Two-electron density-matrix bounds for dimethylzinc (CH₃ZnCH₃) with Zn–C at 4.1 Å, (4e, 6o)

The model geometry is D3d, with these bond lengths in Å: each Zn–C 2.04; C1–H1, C1–H2, C1–H3, C2–H4, C2–H5, C2–H6 1.09. Angles: C1–Zn–C2 180°, H1–C1–Zn 112°. Dihedrals: H1–C1–C2–H4 −60°, H2–C1–C2–H4 180°. From there Zn–C1 and Zn–C2 are set to 4.1 Å, the pieces moving rigidly. H is the Coulomb Hamiltonian of 4 electrons in the 6 natural orbitals of a ¹Ag CASSCF/def2-SVP solution, with 22 inner orbitals (9 ag, 3 bg, 3 au, 7 bu) kept full. This finite model is defined by its integrals in double precision, and its lower bounds say nothing about the continuum.

Orbitals (C2h labels; main atomic weights):
1 (ag): Zn 4s
2 (bu): nonbonding; C 2p 85%, C 2s 12%
3 (ag): nonbonding; C 2p 85%, C 2s 13%
4 (au), 5 (bu), 6 (bu): Zn 4p

The determinant Φ with occupations |220000⟩ lies at −1856.3402 hartree. E is H's lowest singlet eigenvalue, in millihartree (mEh) from there, and −E will be called the correlation energy. How closely does each positivity condition bound E, and what does it forbid?

Energy bounds are rounded outwards (lower ones down, upper ones up). The gaps and percentages that follow come from the printed numbers, and are rounded up where marked ≤ and down where marked ≥.

⟨H⟩ is linear in the one- and two-electron density matrices (the moments), so its minimum under conditions that every state obeys is a lower bound, here certified in interval arithmetic. The minimizing moments are called the optimum. With annihilators a, occupations n = a†a and their total N, ⟨B†B⟩ ≥ 0 for any linear combination B of monomials aa (D), a†a† (Q) or a†a (G). For aaa (T1) or a†aa (T2), the three-electron terms cancel in ⟨B†B + BB†⟩ ≥ 0. The moments are spin-invariant, and obey the sum rules ⟨X(N − 4)⟩ = ⟨XS_z⟩ = 0 for X = 1 or a†a. So the 4 electrons form 3 singlet and 3 triplet pairs, and the 8 holes 10 and 18. The 135 distinct moments fill blocks of these sizes.
operators | Ag | Bg | Au | Bu
D, Q, spin 0 | 10 | 3 | 2 | 6
D, Q, spin 1 | 4 | 3 | 2 | 6
G, spin 0 | 14 | 6 | 4 | 12
G, spin 1 | 14 | 6 | 4 | 12
T1, spin 1/2 | 22 | 12 | 13 | 23
T1, spin 3/2 | 6 | 6 | 4 | 4
T2, spin 1/2 | 68 | 36 | 40 | 72
T2, spin 3/2 | 28 | 18 | 17 | 27

H couples Φ by V = 257 mEh to a function with occupations |202000⟩ that lies Δ = 12 above it, so those two alone reach about Δ/2 − √(V² + Δ²/4) = −251. Full CI (37 ¹Ag functions) gives a state Ψ with the leading weights |220000⟩ 0.485, |202000⟩ 0.465, |020200⟩ 0.0084, |020020⟩ 0.0084, |020002⟩ 0.0082, |002200⟩ 0.0080 and occupations 1.900, 1.021, 0.979, 0.033, 0.033, 0.033. With such a weight, Φ may lie well above the Hartree–Fock determinant, which would make relative gaps look smaller. Ψ proves E ≤ −280.4722 and is numerically exact, so a lower bound's gap to that is its own slack. Among cheaper upper bounds, CISD (18 functions) gives −261.6 and CISDT (29 functions) gives −262.1.

In the ladder, Pauli caps each spin orbital at one electron. An eigenvalue is the least value of a condition's mean square over B with coefficients of norm 1, and the last column has those below −10⁻⁵ of the next two conditions, at each optimum.
conditions | E ≥ | gap | gap over −E | seconds | eigenvalues
D | −628 | 347.5278 | 124% | 0.02 | Q −1.0, G −2.0
D+Pauli | −628 | 347.5278 | 124% | 0.02 | Q −1.0, G −2.0
DQ | −349.3 | 68.8278 | 25% | 0.03 | G −0.71, T1 −0.39
DG | −280.812 | 0.3398 | 0.12% | 0.05 | Q −0.078, T1 −0.080
DQG | −280.5755 | 0.1033 | 0.037% | 0.05 | T1 −0.0027, T2 −0.0059
DQG+T1 | −280.5071 | 0.0349 | 0.012% | 0.09 | T2 −0.00075
DQG+T2 | −280.4724 | 0.0002 | ≤ 0.000072% | 0.3 | –
DQG+T1+T2 | −280.4724 | 0.0002 | ≤ 0.000072% | 0.4 | –

The D+Pauli optimum violates Q, for example on orbitals 2, 3 [nonbonding]. Take B₁ = a†₂↑a†₂↓ and B₂ = a†₃↑a†₃↓.
rounded mean of | Ψ | D+Pauli
B₁†B₁ = (1−n₂↑)(1−n₂↓) = 1 − n₂↑ − n₂↓ + n₂↑n₂↓ | 0.489 | 0.495
B₂†B₂ = (1−n₃↑)(1−n₃↓) = 1 − n₃↑ − n₃↓ + n₃↑n₃↓ | 0.510 | 0.431
B₁†B₂ = a₂↓a₂↑a†₃↑a†₃↓ = a†₃↑a†₃↓a₂↓a₂↑ | −0.499 | −1.380
In the last column the cross term's size exceeds the Cauchy–Schwarz limit √(0.495×0.431) = 0.462. For B = B₁ + B₂, ⟨B†B⟩ = 0.495 + 0.431 − 2×1.380 = −1.834, against 0.001 in Ψ. In all, Q closes 80% of the D+Pauli gap. Imposing this 2×2 block alone gives E ≥ −452.8, or 63% of the gain from Q. All of Q on these 2 orbitals gives E ≥ −443.6, or 66% of that gain.

The DQ optimum violates G, for example on orbitals 1 [Zn 4s], 2, 3 [nonbonding] and 6 [Zn 4p]. Take B₁ = a†₃↑a₁↓ and B₂ = a†₂↑a₆↓.
rounded mean of | Ψ | DQ
B₁†B₁ = n₁↓(1−n₃↑) = n₁↓ − n₁↓n₃↑ | 0.485 | 0.337
B₂†B₂ = (1−n₂↑)n₆↓ = n₆↓ − n₂↑n₆↓ | 0.008 | 0.017
B₁†B₂ = a†₁↓a₃↑a†₂↑a₆↓ = a†₁↓a†₂↑a₆↓a₃↑ | 0.003 | −0.273
In the last column the cross term's size exceeds the Cauchy–Schwarz limit √(0.337×0.017) = 0.076. For B = B₁ + B₂, ⟨B†B⟩ = 0.337 + 0.017 − 2×0.273 = −0.192, against 0.499 in Ψ. In all, G closes 99.8% of the DQ gap. Imposing this 2×2 block alone gives E ≥ −337.8, or 17% of the gain from G. All of G on these 4 orbitals gives E ≥ −281.163, or 99.1% of that gain.

The DG optimum violates Q, for example on orbitals 1 [Zn 4s] and 2, 3 [nonbonding]. Take B₁ = a†₃↑a†₃↓, B₂ = a†₂↑a†₂↓ and B₃ = a†₁↑a†₁↓.
rounded mean of | Ψ | DG
B₁†B₁ = (1−n₃↑)(1−n₃↓) = 1 − n₃↑ − n₃↓ + n₃↑n₃↓ | 0.510 | 0.506
B₂†B₂ = (1−n₂↑)(1−n₂↓) = 1 − n₂↑ − n₂↓ + n₂↑n₂↓ | 0.489 | 0.480
B₃†B₃ = (1−n₁↑)(1−n₁↓) = 1 − n₁↑ − n₁↓ + n₁↑n₁↓ | 0.049 | 0.042
B₁†B₂ = a₃↓a₃↑a†₂↑a†₂↓ = a†₂↑a†₂↓a₃↓a₃↑ | −0.499 | −0.492
B₁†B₃ = a₃↓a₃↑a†₁↑a†₁↓ = a†₁↑a†₁↓a₃↓a₃↑ | 0.002 | −0.070
B₂†B₃ = a₂↓a₂↑a†₁↑a†₁↓ = a†₁↑a†₁↓a₂↓a₂↑ | −0.002 | −0.045
For B = B₁ + B₂ + B₃, the last column gives ⟨B†B⟩ = 0.506 + 0.480 + 0.042 − 2×0.492 − 2×0.070 − 2×0.045 = −0.186, against 0.050 in Ψ. In all, Q closes 70% of the DG gap. Imposing this 3×3 block alone gives E ≥ −280.5964, or 91% of the gain from Q. All of Q on these 3 orbitals gives E ≥ −280.5803, or 98% of that gain.

The DQG optimum violates T1, for example on orbitals 1 [Zn 4s] and 2, 3 [nonbonding]. Take B₁ = a₃↑a₂↑a₁↓ and B₂ = a₃↓a₃↑a₂↑ (braces are anticommutators).
rounded mean of | Ψ | DQG
{B₁†, B₁} = n₁↓n₂↑n₃↑ + (1−n₁↓)(1−n₂↑)(1−n₃↑) = 1 − n₁↓ − n₂↑ − n₃↑ + n₁↓n₂↑ + n₁↓n₃↑ + n₂↑n₃↑ | 0.0006 | 0.0004
{B₂†, B₂} = n₂↑n₃↑n₃↓ + (1−n₂↑)(1−n₃↑)(1−n₃↓) | 0.0002 | 0.0004
{B₁†, B₂} = [n₂↑n₃↑ − (1−n₂↑)(1−n₃↑)]a†₁↓a₃↓ = −(1 − n₂↑ − n₃↑)a†₁↓a₃↓ | −0.0001 | 0.0021
In the last column the cross term's size exceeds the Cauchy–Schwarz limit √(0.0004×0.0004) = 0.0004. For B = B₁ − B₂, ⟨B†B + BB†⟩ = 0.0004 + 0.0004 − 2×0.0021 = −0.0034, against 0.0010 in Ψ. In all, T1 closes 66% of the DQG gap. Imposing this 2×2 block alone gives E ≥ −280.5700, or 8.0% of the gain from T1. All of T1 on these 3 orbitals gives E ≥ −280.5621, or 20% of that gain.

The DQG optimum violates T2, for example on orbitals 1 [Zn 4s] and 2, 3 [nonbonding]. Take B₁ = a†₁↓a₃↑a₂↓ and B₂ = a†₁↓a₂↓a₁↑.
rounded mean of | Ψ | DQG
{B₁†, B₁} = (1−n₁↓)n₂↓n₃↑ + n₁↓(1−n₂↓)(1−n₃↑) = n₁↓ − n₁↓n₂↓ − n₁↓n₃↑ + n₂↓n₃↑ | 0.0003 | 0.0003
{B₂†, B₂} = n₁↑(1−n₁↓)n₂↓ + (1−n₁↑)n₁↓(1−n₂↓) | 0.0006 | 0.0002
{B₁†, B₂} = −[(1−n₁↓)n₂↓ − n₁↓(1−n₂↓)]a†₃↑a₁↑ = (n₁↓ − n₂↓)a†₃↑a₁↑ | 0.0001 | −0.0028
In the last column the cross term's size exceeds the Cauchy–Schwarz limit √(0.0003×0.0002) = 0.0002. For B = B₁ + B₂, ⟨B†B + BB†⟩ = 0.0003 + 0.0002 − 2×0.0028 = −0.0051, against 0.0011 in Ψ. In all, T2 closes 99.8% of the DQG gap. Imposing this 2×2 block alone gives E ≥ −280.5678, or 7.5% of the gain from T2. All of T2 on these 3 orbitals gives E ≥ −280.5507, or 24% of that gain.

The DQG+T1 optimum violates T2, for example on orbitals 2, 3 [nonbonding] and 6 [Zn 4p]. Take B₁ = a†₆↓a₆↑a₃↑ and B₂ = a†₆↓a₃↑a₂↑.
rounded mean of | Ψ | DQG+T1
{B₁†, B₁} = n₃↑n₆↑(1−n₆↓) + (1−n₃↑)(1−n₆↑)n₆↓ = n₆↓ + n₃↑n₆↑ − n₃↑n₆↓ − n₆↑n₆↓ | 0.00032 | 0.00037
{B₂†, B₂} = n₂↑n₃↑(1−n₆↓) + (1−n₂↑)(1−n₃↑)n₆↓ | 0.00010 | 0.00000
{B₁†, B₂} = −[n₃↑(1−n₆↓) − (1−n₃↑)n₆↓]a†₆↑a₂↑ = −(n₃↑ − n₆↓)a†₆↑a₂↑ | 0.00006 | 0.00041
In the last column B₂ has a mean square of about zero, which by Cauchy–Schwarz leaves no room for such a cross term. For B = B₁ − B₂, ⟨B†B + BB†⟩ = 0.00037 + 0.00000 − 2×0.00041 = −0.00045, against 0.00030 in Ψ. In all, T2 closes 99.4% of the DQG+T1 gap. Imposing this 2×2 block alone gives E ≥ −280.5043, or 8.1% of the gain from T2. All of T2 on these 3 orbitals gives E ≥ −280.5018, or 15% of that gain.

The optima's moments, here and above, are uncertified. In this selection, n with no arrow counts both spins.
rounded mean of | Ψ | DQG+T1+T2 | DQG+T1 | DQG | DQ
n₁ | 1.900 | 1.900 | 1.900 | 1.900 | 1.606
n₂ | 1.021 | 1.021 | 1.021 | 1.024 | 1.006
n₃ | 0.979 | 0.979 | 0.978 | 0.975 | 0.999
n₄, n₅ | 0.033 | 0.033 | 0.033 | 0.033 | 0.021
n₆ | 0.033 | 0.033 | 0.033 | 0.034 | 0.347
a†₃↑a†₃↓a₂↓a₂↑ | −0.499 | −0.499 | −0.499 | −0.499 | −0.354
a†₄↑a†₄↓a₁↓a₁↑ | −0.125 | −0.125 | −0.125 | −0.125 | −0.101
a†₆↑a†₆↓a₁↓a₁↑ | −0.123 | −0.123 | −0.123 | −0.124 | −0.131

So −280.4724 ≤ E ≤ −280.4722. CISD provably holds at least 261.6/280.5755 ≥ 93.2% of the correlation energy by DQG, and 261.6/280.4724 ≥ 93.2% by DQG+T1+T2.